Three electrons in a row of four wells, in one dimension

Three electrons (ħ = m = 1) move in the continuum on the whole line, in the potential v(x) = −7 exp(−(x + 4.5)²) − 6 exp(−(x + 1.5)²) − 7 exp(−(x − 1.5)²) − 6 exp(−(x − 4.5)²). They have the softened Coulomb repulsion w(r) = 1/√(r² + 1). E is the lowest doublet, and E′ the lowest quartet.

Bounds, including those on v, orbital energies and Onsager's cost, are rounded outwards (lower ones down, upper ones up). Gaps and the percentage recovered come from the printed numbers.

Cutting the line at ±8 with Neumann conditions can only lower E, and v ≥ −0.001 outside. With one, two or three electrons out there, their repulsion dropped and the rest bounded as below, the energy is at least −10.492 − 0.001 = −10.493, −5.333 − 2 × 0.001 = −5.335 or −3 × 0.001 = −0.003. So a lower bound for |x| < 8 holds on the whole line, up to −10.493.

Inside the cuts, orbitals 1 to 4 have energies of at least −5.333, −5.326, −4.477, −4.467. Dropping w gives E ≥ −2 × 5.333 − 5.326 = −15.992.

Onsager: w is positive definite, so the three electrons with countercharges 1.3, 0.1, 1.3 and 0.1 at −4.5, −1.5, 1.5 and 4.5 have energy ≥ 0, self-terms included. In place of their repulsion, v gains 1.3w(|x + 4.5|) + 0.1w(|x + 1.5|) + 1.3w(|x − 1.5|) + 0.1w(|x − 4.5|), at a cost of ½(3 + 1.3² + 0.1² + 1.3² + 0.1²)w(0) + 0.39w(3) + 1.7w(6) + 0.13w(9) ≤ 3.618. The new levels inside the cuts give E ≥ −2 × 3.853 − 3.843 − 3.618 = −15.167, recovering 68% of w's effect (about 1.22).

A preliminary trial state gives E ≤ −14.76. Bazley's inequality w ≥ P[P(w + c)⁻¹P]⁻¹P − c holds for any projection P and shift c > 0. If P keeps the orbital products with energy under the cutoff −14.76 + 3c, all others stay at or above −14.76, and a finite matrix gives the bound. Projected singly, the pairs in the orbitals (1,1,2), even or odd under exchange, would trade means for harmonic means:
pair | number | ⟨w⟩ | 1/⟨1/(w + 0.5)⟩ − 0.5
(1,1) even | 1 | 0.891 | 0.880
(1,2) odd | 1.5 | 0.166 − 0.0001 ≈ 0.166 | 0.166
(1,2) even | 0.5 | 0.166 + 0.0001 ≈ 0.166 | 0.166
First order is about −15.992 + 0.891 + 1.5 × 0.166 + 0.5 × 0.166 ≈ −14.769. The cutoff −13.26 keeps 20 doublets and gives −14.779. The best trial state's main configurations in the first eight orbitals have these uncertified weights.
orbitals | energy | in that matrix's lowest state | in the best trial state
(1,1,2) | −2 × 5.333 − 5.326 = −15.992 | 0.9974 | 0.9965
(1,2,4) | −5.333 − 5.326 − 4.467 = −15.126 | 0.0022 | 0.0025
(1,2,3) | −5.333 − 5.326 − 4.477 = −15.136 | 0.0002 | 0.0003
all others | – | 0.0002 | 0.0007

Rayleigh–Ritz with walls at ±8 gives upper bounds, and gaps are relative to w's effect, 1.22.
c | cutoff | Neumann states | lower | upper | gap | time
0.5 | −13.26 | 20 | −14.779 | −14.767 | 0.98% | 20 ms
1 | −11.76 | 52 | −14.7751 | −14.7680 | 0.58% | 30 ms
2 | −8.76 | 232 | −14.77068 | −14.76991 | 0.063% | 60 ms
3 | −5.76 | 573 | −14.77030 | −14.77006 | 0.020% | 0.15 s
At the fixed cutoff −8.76, c = 0.1 gives −14.77271, c = 1 gives −14.77114, c = 2 gives −14.77068 and c = 2.2 gives only the omitted states' −8.76 − 3 × 2.2 = −15.36. Altogether −14.77030 ≤ E ≤ −14.77006.

The same method encloses the other state.
state | bound without w (inside the cuts) | main orbitals and weight | lower | upper | minus E
lowest quartet | −15.136 | (1,2,4), over 99% | −14.520859 | −14.520848 | [0.249201, 0.249452]

Other repulsions give:
w | E | E′ − E
0.1/√(r² + 1) | [−15.86736, −15.86735] | [0.80365, 0.80367]
0.25/√(r² + 1) | [−15.68410, −15.68406] | [0.71102, 0.71107]
0.5/√(r² + 1) | [−15.37898, −15.37889] | [0.55677, 0.55687]
1.5/√(r² + 1) | [−14.22493, −14.22490] | [0.00456, 0.00461]